A ladder of bounds on the lowest ¹Σ⁺, ³Σ⁺ and ³Π levels of Li₂H₂⁶⁺ (line, R = 2 bohr)

Two electrons move in the continuum around fixed nuclei: Li(1), H(1), Li(2) and H(2) lie on a line in that order, with spacing R, where R = 2. In atomic units Ĥ = h₁ + h₂ + 1/r₁₂, with h = −∇²/2 − 3/r_Li(1) − 1/r_H(1) − 3/r_Li(2) − 1/r_H(2). Energies omit the nuclear repulsion, 3·3/2 + 1/4 + 9/4 + 3/6 = 7.5. The point group is C∞v, of whose rotations about the z axis only multiples of 45° are used to sort the states. In each of the sectors ¹Σ⁺ (totally symmetric), ³Σ⁺ and ³Π (transforming like x), the levels are E₀ ≤ E₁ ≤ …, with each multiplet counted once. Enclose E₀.

Bounds are rounded outwards (lower ones and ρ down, upper ones up). Percentage gaps come from the printed numbers.

The simplest bound unites the centres. With the hydrogen-like g_A = −∇²/2 − 8/r_A, h = (3/8)g_Li(1) + (1/8)g_H(1) + (3/8)g_Li(2) + (1/8)g_H(2), so dropping the repulsion and filling each g's shells gives at least −64 for singlets (1s²) and −40 for triplets (1s 2s). The states of h below −1.77 are counted by the eigenvalues above 1 of its Birman–Schwinger kernel. Expanding that in 2600 Sturmians, with a bound on the rest, shows that eigenvalue number 17 is at most 0.993, so there are only 16: 8×σ + 3×π + δ. Gaussian orbitals |i⟩ approximate those, and 3×π + 6×σ more allow for correlation. Bounds on their residuals prove h ≥ Σ eᵢ|i⟩⟨i| − 1.77(1 − P), where P projects on all 28. These are the main ones used below, with their radius about the centre of charge, their mean inverse distance from each kind of centre (which shows where they sit) and their e:

orbital | √⟨r²⟩ | ⟨1/r_Li(1)⟩ | ⟨1/r_H(1)⟩ | ⟨1/r_Li(2)⟩ | ⟨1/r_H(2)⟩ | e
1σ | 1.60 | 0.25 | 0.50 | 3.00 | 0.50 | −6.260
2σ | 2.54 | 2.99 | 0.51 | 0.25 | 0.17 | −5.929
3σ | 1.30 | 0.52 | 1.29 | 0.57 | 0.27 | −3.561
4σ | 2.92 | 0.25 | 0.37 | 0.74 | 0.97 | −2.884
1π | 2.0 | 0.31 | 0.52 | 0.74 | 0.38 | −2.768
2π | 2.6 | 0.68 | 0.50 | 0.37 | 0.23 | −2.515

¹Σ⁺ has 14·15/2 (σ⊗σ) + 6·7/2 (π⊗π) + 1·2/2 (δ⊗δ) = 127 configurations. ³Σ⁺ has 14·13/2 (σ⊗σ) + 6·5/2 (π⊗π) = 106 configurations. ³Π has 14·6 (σ⊗π) + 6·1 (π⊗δ) = 90 configurations. Without repulsion a configuration has its bare energy, the sum of its e. A state with an electron outside P is only known to lie above −6.260 − 1.77 = −8.030, a ceiling on every bound from these orbitals. Bazley's projection restores part of the repulsion: by Cauchy–Schwarz, 1/r₁₂ is at least the operator that is (Q r₁₂ Q)⁻¹ on a set Q of configurations and 0 elsewhere, so that replacement lowers every level.

Alone in Q, a configuration is lifted by 1/⟨r₁₂⟩, which is less than its true ⟨1/r₁₂⟩, while the others stay at their bare energies. The lowest few are:

sector | configuration | bare | ⟨r₁₂⟩ | bare + 1/⟨r₁₂⟩ | ⟨1/r₁₂⟩
¹Σ⁺ | (1σ)² | −6.260 − 6.260 = −12.520 | 0.7300 | −11.15 | 1.88
¹Σ⁺ | 1σ 2σ | −6.260 − 5.929 = −12.189 | 4.016 | −11.94 | 0.253
¹Σ⁺ | (2σ)² | −5.929 − 5.929 = −11.858 | 0.7330 | −10.49 | 1.87
¹Σ⁺ | 1σ 3σ | −6.260 − 3.561 = −9.821 | 2.162 | −9.36 | 0.577
³Σ⁺ | 1σ 2σ | −6.260 − 5.929 = −12.189 | 4.016 | −11.94 | 0.253
³Σ⁺ | 1σ 3σ | −6.260 − 3.561 = −9.821 | 2.201 | −9.37 | 0.524
³Σ⁺ | 2σ 3σ | −5.929 − 3.561 = −9.490 | 2.373 | −9.07 | 0.483
³Σ⁺ | 1σ 4σ | −6.260 − 2.884 = −9.144 | 1.872 | −8.61 | 0.642
³Π | 1σ 1π | −6.260 − 2.768 = −9.028 | 1.867 | −8.49 | 0.667
³Π | 1σ 2π | −6.260 − 2.515 = −8.775 | 3.469 | −8.49 | 0.356
³Π | 2σ 1π | −5.929 − 2.768 = −8.697 | 3.709 | −8.43 | 0.304
³Π | 2σ 2π | −5.929 − 2.515 = −8.444 | 2.177 | −7.98 | 0.618

With Q made of all configurations of the lowest orbitals (39 s in all), each sector's first two levels are bounded as follows:

orbitals | size of Q in ¹Σ⁺ | E₀ ≥ | E₁ ≥ | size of Q in ³Σ⁺ | E₀ ≥ | E₁ ≥ | size of Q in ³Π | E₀ ≥ | E₁ ≥
1 | 1 | −12.189 | −11.858 | 0 | −12.189 | −9.821 | 0 | −9.028 | −8.775
2 | 3 | −11.940 | −11.150 | 1 | −11.940 | −9.821 | 0 | −9.028 | −8.775
3 | 6 | −11.940 | −11.143 | 3 | −11.940 | −9.366 | 0 | −9.028 | −8.775
4 | 10 | −11.939 | −11.133 | 6 | −11.939 | −9.361 | 0 | −9.028 | −8.775
7 | 16 | −11.939 | −11.103 | 10 | −11.939 | −9.348 | 5 | −8.775 | −8.490
11 | 31 | −11.938 | −11.099 | 22 | −11.938 | −9.344 | 14 | −8.566 | −8.428
16 | 43 | −11.938 | −11.094 | 31 | −11.938 | −9.342 | 27 | −8.564 | −8.425
22 | 71 | −11.938 | −11.025 | 55 | −11.938 | −9.339 | 55 | −8.557 | −8.423
28 | 127 | −11.937 | −10.964 | 106 | −11.937 | −9.334 | 90 | −8.557 | −8.422

For a normalized ψ of K symmetrized correlated Gaussians, λ = ⟨Ĥ⟩ is an upper bound and r = (Ĥ − λ)ψ is the residual. If λ < ρ ≤ E₁, then (Ĥ − E₀)(Ĥ − ρ) ≥ 0, which gives Temple's E₀ ≥ λ − ‖r‖²/(ρ − λ). Even with half its kinetic energy, h is certified to stay above −13.9. So with T the electrons' kinetic energy and any s > 0, Ĥ + c ≥ (T + s)/2 for c = 27.8 + s/2. Dividing the product by Ĥ + c discounts the residual's short wavelengths, and gives the weighted bound E₀ ≥ λ − μ(ρ + c)/(ρ − λ) for a certified μ ≥ 2⟨r|(T + s)⁻¹|r⟩. Both norms are rounded up far enough to cover the rounding of λ.

¹Σ⁺ has ρ = −10.964, s = 5 and c = 30.3:

K | λ | ‖r‖² | μ | Temple's bound | weighted bound | seconds
4 | −11.727 | 40.1 | 0.374 | −64.3 | −21.205 | 0.1
8 | −11.892 | 22.5 | 0.0612 | −36.2 | −13.168 | 0.3
16 | −11.918 | 12.3 | 0.00964 | −24.9 | −12.114 | 0.7
32 | −11.9228 | 3.82 | 0.000904 | −15.91 | −11.9411 | 1.5
64 | −11.92320 | 1.81 | 8.68×10⁻⁵ | −13.82 | −11.92495 | 3.9
128 | −11.923238 | 0.732 | 6.93×10⁻⁶ | −12.687 | −11.923378 | 12
256 | −11.9232403 | 0.367 | 1.04×10⁻⁶ | −12.306 | −11.9232613 | 42

In the last row ρ − λ = 0.9592403, so the weighted bound subtracts 1.04×10⁻⁶·19.336/0.9592403 ≤ 0.0000210.

³Σ⁺ has ρ = −9.334, s = 10 and c = 32.8:

K | λ | ‖r‖² | μ | Temple's bound | weighted bound | seconds
4 | −11.727 | 40.1 | 0.345 | −28.5 | −15.111 | 0.2
8 | −11.892 | 22.5 | 0.0571 | −20.69 | −12.416 | 0.3
16 | −11.9186 | 12.3 | 0.00899 | −16.68 | −12.0003 | 0.8
32 | −11.92284 | 4.31 | 0.000845 | −13.59 | −11.93050 | 1.6
64 | −11.923204 | 1.86 | 7.60×10⁻⁵ | −12.642 | −11.923893 | 4.0
128 | −11.9232339 | 0.639 | 5.16×10⁻⁶ | −12.171 | −11.9232807 | 12
256 | −11.92323563 | 0.359 | 7.81×10⁻⁷ | −12.062 | −11.92324271 | 44

In the last row ρ − λ = 2.58923563, so the weighted bound subtracts 7.81×10⁻⁷·23.466/2.58923563 ≤ 0.00000708.

³Π has ρ = −8.422, s = 10 and c = 32.8 (its Gaussians also reach ³Φ, which Bazley's bound puts above −8.030):

K | λ | ‖r‖² | μ | Temple's bound | weighted bound | seconds
4 | −8.452 | 16.7 | 0.0938 | −565.2 | −84.674 | 0.2
8 | −8.510 | 12.3 | 0.0427 | −148.3 | −20.339 | 0.5
16 | −8.537 | 6.23 | 0.0112 | −62.8 | −10.912 | 1.1
32 | −8.543 | 3.32 | 0.00226 | −36.0 | −8.999 | 2.7
64 | −8.5451 | 1.53 | 0.000374 | −21.0 | −8.6192 | 7.8
128 | −8.5452 | 0.839 | 9.14×10⁻⁵ | −15.36 | −8.5633 | 24
256 | −8.54532 | 0.421 | 3.05×10⁻⁵ | −11.96 | −8.55135 | 86

In the last row ρ − λ = 0.12332, so the weighted bound subtracts 3.05×10⁻⁵·24.378/0.12332 ≤ 0.00603.

Here are the lower bounds together. In brackets is each one's gap to the best upper bound, relative to the ionization energy (the ion's ground energy, from a separate trial function, less this level's upper bound: −6.252 + 11.923 = 5.671 for ¹Σ⁺, −6.252 + 11.923 = 5.671 for ³Σ⁺, −6.252 + 8.545 = 2.293 for ³Π).

method | ¹Σ⁺ | ³Σ⁺ | ³Π
united centres | −64 (918%) | −40 (495%) | −40 (1372%)
bare | −12.520 (11%) | −12.189 (4.7%) | −9.028 (21%)
Bazley, one configuration | −12.189 (4.7%) | −11.940 (0.30%) | −8.775 (10%)
Bazley, 28 orbitals | −11.937 (0.24%) | −11.937 (0.24%) | −8.557 (0.51%)
Temple | −12.306 (6.7%) | −12.062 (2.4%) | −11.96 (149%)
weighted | −11.9232613 (0.00037%) | −11.92324271 (0.00012%) | −8.55135 (0.26%)
E₀ ∈ | [−11.9232613, −11.9232403] | [−11.92324271, −11.92323563] | [−8.55135, −8.54532]

³Σ⁺ − ¹Σ⁺ is in [−0.00000241, 0.00002567], so their order is undecided. ³Π − ¹Σ⁺ is in [3.3718903, 3.3779413], and the first row whose bound on ³Π proves that order is "bare". Adding 7.5 for the centres puts ¹Σ⁺ above −4.424, at least 4.576 above separated ground-state Li²⁺ + Li²⁺ + H⁺ + H⁺ (−9/2 − 9/2 = −9). Adding 7.5 for the centres puts ³Σ⁺ above −4.424, at least 4.576 above separated ground-state Li²⁺ + Li²⁺ + H⁺ + H⁺. The lowest triplet is ³Σ⁺, as the same methods give ³Π ≥ −8.55135 and at least −8.030 in every other sector. The last trial functions have these means, which are not bounds (Σ runs over the electrons, and equivalent centres are averaged):

state | kinetic energy | r₁₂ | 1/r₁₂ | Σ1/r_Li(1) | Σ1/r_H(1) | Σ1/r_Li(2) | Σ1/r_H(2)
¹Σ⁺ | 8.977 | 4.02 | 0.252 | 3.243 | 1.010 | 3.249 | 0.666
³Σ⁺ | 8.977 | 4.02 | 0.252 | 3.243 | 1.010 | 3.249 | 0.666
³Π | 5.599 | 3.54 | 0.320 | 0.923 | 1.039 | 3.319 | 0.700